Is there a gap in a chain of 4 species with biased exchange?

Each site of an infinite chain has the states |0⟩, |1⟩, |2⟩, |3⟩, and H = Σhᵢ, where hᵢ acts on 2 consecutive sites as 2P₁ + 2P₂ + P₃ + P₄ + 3P₅ + P₆, with orthogonal projectors on
P₁: |01⟩ − 4|10⟩
P₂: |03⟩ − 2|30⟩
P₃: |12⟩ − 2|21⟩
P₄: |13⟩ − 2|31⟩
P₅: |23⟩ − 4|32⟩
P₆: the span of |11⟩, |22⟩, |33⟩
Bound Δ, the infimum of the positive spectrum over all finite defects and domain walls between zero-energy states.

All bounds are rounded outwards (lower ones down, upper ones up). The percentage width comes from the printed bounds, as does the factor after “at least”, which is rounded down.

The moves conserve the counts N(1), N(2) and N(3). Up to period 3, the repeating patterns on which no term acts are 0, 02 and 002.

Upper bounds. H maps a finite defect in such patterns only to other shapes and positions of it, and any positive level among these is at least Δ (z is the Bloch phase per step, tried at ±1). A search of hundreds of defects for low levels gave these examples:
- …000 1 000… only hops, in steps of 1. On it 17H = 34 − 8z − 8z⁻¹. At z = 1 this is 18/17.
- …000 3 000… only hops, in steps of 1. On it 5H = 10 − 4z − 4z⁻¹. At z = 1 this is 2/5.
- …0202 1 0202… and …2020 1 2020… form a closed class, which travels in steps of 2. On it 85H = [[228,−34−40z⁻¹], [−34−40z,27]]. At z = 1 the lowest level is (255 − √62305)/170 ≤ 0.0317077.

On 3 sites, h₁+h₂ splits the strings on which it acts into connected classes. Those with the lowest nonzero levels are:
011 101 110: [[19,−8,0], [−8,34,−8], [0,−8,49]]/17, characteristic polynomial (x − 2)(289x² − 1156x + 803), eigenvalues (34 − √353)/17, 2, (34 + √353)/17
013 031 103 130 301 310: [[27,−34,−40,0,0,0], [−34,102,0,0,−68,0], [−40,0,194,−68,0,0], [0,0,−68,153,0,−34], [0,−68,0,0,146,−40], [0,0,0,−34,−40,228]]/85, eigenvalues 0, 0.736, 1.19, 2.15, 2.76, …
033 303 330: [[7,−4,0], [−4,10,−4], [0,−4,13]]/5, characteristic polynomial (x − 2)(25x² − 100x + 59), eigenvalues (10 − √41)/5, 2, (10 + √41)/5
112 121 211 (and 3 more with this spectrum): [[6,−2,0], [−2,5,−2], [0,−2,9]]/5, eigenvalues 3/5, 7/5, 2
120 201 210: [[17,0,−34], [0,10,−40], [−34,−40,228]]/85, characteristic polynomial x(85x² − 255x + 42), eigenvalues 0, 0.175, 2.83
123 132 213 231 312 321: [[32,−60,−34,0,0,0], [−60,257,0,0,−34,0], [−34,0,85,−34,0,0], [0,0,−34,83,0,−60], [0,−34,0,0,85,−34], [0,0,0,−60,−34,308]]/85, characteristic polynomial x(5x − 3)(5x − 7)(25x³ − 200x² + 471x − 276), eigenvalues 0, 3/5, 0.876, 7/5, 3.26, …

A short certificate, checked exactly, is M = 0.36{h₁,h₂} + 0.4{h₂,h₃} + 0.24{h₃,h₄} + 0.5{h₁,h₃} + 0.5{h₂,h₄} + {h₁,h₄} + ΣᵢΣ_P aᵢ(P) g(P) Pᵢ ≥ 0, where h = Σg(P) P:
projector | g | a₁, a₂, a₃, a₄ | g − Σa
P₁ | 2 | 0.08, 0.72, 0.75, 0.42 | 0.03
P₂ | 2 | 0.4, 0.7, 0.6, 0.27 | 0.03
P₃ | 1 | 0.31, 0.38, 0.25, 0.03 | 0.03
P₄ | 1 | 0.1, 0.2, 0.4, 0.27 | 0.03
P₅ | 3 | 0.4, 1, 1, 0.57 | 0.03
P₆ | 1 | 0.2, 0.3, 0.35, 0.12 | 0.03
The anticommutators have total weight 1 at each distance up to 3, as in H², and farther terms commute and have products ≥ 0. So the translates of M add up to at most H² − 0.03H, and Δ ≥ 0.03.

Lower bounds. Let εₘ be the least nonzero level of m consecutive terms with open ends. Terms more than 1 apart commute, so their products are ≥ 0, and ‖h‖ ≤ 3. Squaring the block and adding its translates, as Knabe did, then gives Δ ≥ (mεₘ − 3)/(m − 1), which no length below makes positive. More flexibly, a semidefinite program makes Σᵢⱼhᵢhⱼ/(m − |i − j|) − γΣhᵢ/m + Y⊗1 − 1⊗Y ≥ 0 on the block, where Y acts on the excited states of m − 1 terms, within each class of strings that they connect. Over all translates Y cancels and only distant products are missing, so H² ≥ γH and Δ ≥ γ.
m | largest matrix | εₘ ≥ | in the class of | unknowns in Y | γ | seconds
2 | 6 | 0.1749 | 120 | 8 | fails (≈ −0.074) | 0.02
3 | 12 | 0.1367 | 1200 | 101 | 0.0317076 | 0.1
4 | 30 | 0.1013 | 12020 | – | not run | 0.05
5 | 90 | 0.0810 | 120200 | – | not run | 0.2

What mattered at m = 3. Each version of that inequality is limited by a worst block state (uncertified), whose products at distance 0, 1, … add up to about the best γ, in units of its energy. With Y = 0 it has 59, 38, 3% of its energy on successive terms, whereas Y forces equal shares.
version | % of its energy in the leading parts of h | products by distance | γ
Y = 0 | P₃: 59, P₁: 41 | 1.413, −1.897, ≈0 | none
no products beyond distance 1 | P₃: 58, P₁: 32, P₂: 4, P₄: 4, the rest: 2 | 1.3755, −1.3496 | 0.0258
full | P₃: 67, P₁: 33 | 1.3297, −1.2980, ≈0 | 0.0317076

So 0.0317076 ≤ Δ ≤ 0.0317077, a width of under 0.001% of the upper bound. The level ε₅ exceeds Δ by a factor of at least 2.5.